One electron on the bare nuclei of C₄H₃FS (SMILES Fc1cccs1)

The 9 nuclei of C₄H₃FS are fixed by this idealized Z-matrix, in bohr and degrees:
F1
C2 F1 2.55
C3 C2 2.6 F1 123
C4 C3 2.7 C2 111 F1 180
C5 C4 2.6 C3 112 C2 0
S6 C5 3.25 C4 112 C3 0
H7 C3 2.05 C2 123 F1 0
H8 C4 2.05 C3 125 C2 180
H9 C5 2.05 C4 128 C3 180
One nonrelativistic electron in ℝ³ has H = −½Δ − Σ Zᵢ/rᵢ in atomic units. We enclose the deepest levels of this ion, C₄H₃FS⁵¹⁺.

Bounds are rounded outwards (lower ones down, upper ones up). Percentages come from the printed numbers.

Near a nucleus Z, the other 8 attract by Φ + U₁ + U₂ + …, where the multipole Uₗ has the angular mean square (Mₗrˡ)²/(2l+1), so M₁ is the field. Its 1s level should be near e = −Z²/2 − Φ. Distances are shown rounded, but all sums use them unrounded.
F1: Φ = 6/2.55 + 6/4.53 + 6/6.80 + 6/7.12 + 16/5.06 + 1/5.12 + 1/8.65 + 1/9.07 ≈ 8.986, so e ≈ −49.486. The fields, 0.92 from C2, 0.62 from S6, 0.29 from C3, 0.13 from C4 and 4 more, combine to M₁ = 2.01; M₂ = 0.516 and M₃ = 0.159.
S6: Φ = 9/5.06 + 6/3.19 + 2×6/4.86 + 6/3.25 + 1/6.82 + 1/6.84 + 1/4.63 ≈ 8.485, so e ≈ −136.485. The fields, 0.59 from C2, 0.57 from C5, 0.35 from F1, 0.25 from C3 and 4 more, combine to M₁ = 1.50; M₂ = 0.279 and M₃ = 0.091.

Cutting space into disjoint balls and their exterior, with Neumann conditions, lowers every level. For a nucleus alone in a ball of radius d, the slopes of hydrogen's regular s and p solutions at Zd give floors, in units of Z²: S (d = 0.9) has its first two levels above −0.501×256 and −0.127×256; F (d = 1.1) has its first two levels above −0.501×81 and −0.142×81; C (d = 0.7) has no level under −0.522×36; H (d = 0.6) has no level under −2.557. In S6's ball the others attract by at most Σ Z/(distance − 0.9) ≈ 9/4.16 + 6/2.29 + 2×6/3.96 + 6/2.35 + 1/5.92 + 1/5.94 + 1/3.73, which rounds up to 11.0. The exterior's potential is harmonic, so it is lowest on some ball's surface. For each ball, here are that attraction, the floors under its first two levels, and the floor under the potential on its surface.
ball | others | first | second | surface
F1 | 12.5 | −53.1 | −24.1 | −20.7
C2 | 18.3 | −37.1 | – | −26.9
C3 | 15.2 | −34.0 | – | −23.8
C4 | 14.5 | −33.3 | – | −23.1
C5 | 15.3 | −34.1 | – | −23.9
S6 | 11.0 | −139.3 | −43.6 | −28.8
H7 (the worst H) | 13.5 | −16.1 | – | −15.2
So at most 2 levels lie under ρ = −43.6, set by S6's second level, and the ground energy is at least −139.3, against −1352 for the united atom. The balls tried give no ρ a full hartree above the 1s levels of C, so those aren't enclosed.

With that count, Temple's lower bound lies about σ²/(−43.6 − e) under the energy of a trial function with variance σ². A plain 1s has σ² ≈ M₁²/Z² + 9M₂²/2Z⁴ + 45M₃²/Z⁶. The factor 1 + Σ Uₗ(1/(lZ²) + r/((l+1)Z)), over l ≤ L, cancels those multipoles and gains about 9M₁²/4Z⁴ + 15M₂²/2Z⁶ + 525M₃²/8Z⁸.
F1: σ² ≈ 2.01²/81 + 0.516²/1458 + 0.159²/11810 ≈ 0.050, and with every remainder bounded it is at most 0.050, costing 0.050/5.89 = 0.0085. Polarizing gains 0.0014 + 3.8×10⁻⁶ + 3.9×10⁻⁸, and leaves σ² ≤ 0.00027, 1.8×10⁻⁵, 1.5×10⁻⁵ for L = 1, 2, 3.
S6: σ² ≈ 1.50²/256 + 0.279²/14564 + 0.091²/372827 ≈ 0.0088, and with every remainder bounded it is at most 0.0089, costing 0.0089/92.9 = 9.6×10⁻⁵. Polarizing gains 7.7×10⁻⁵ + 3.5×10⁻⁸ + 1.3×10⁻¹⁰, and leaves σ² ≤ 5.8×10⁻⁶, 6.7×10⁻⁸, 4.4×10⁻⁸ for L = 1, 2, 3.

Lehmann's method treats the 2 functions together: if (H−λ)(H−ρ) is negative on the span of m of them, m levels lie between λ and ρ. Terms between sites are bounded by Cauchy–Schwarz. This and Ritz's upper bounds take 0.2 s of interval arithmetic. The table has each level's enclosure without polarization, its widths before rounding as L grows, and the best enclosure.
level | near | L=0 | widths at L=1, 2, 3 | best | width/Φ
1 | S6 | [−136.485022, −136.484925] | 6×10⁻⁸, 7×10⁻¹⁰, 4×10⁻¹⁰ | [−136.485003468, −136.485003466] | 2×10⁻⁸%
2 | F1 | [−49.4948, −49.4862] | 4×10⁻⁵, 3×10⁻⁶, 2×10⁻⁶ | [−49.487644, −49.487641] | 3×10⁻⁵%

To more digits F1's e is in [−49.4862544, −49.4862543], so level 2 lies between 0.00138 and 0.00139 below it. The balls' −139.3 was 2.1% too low.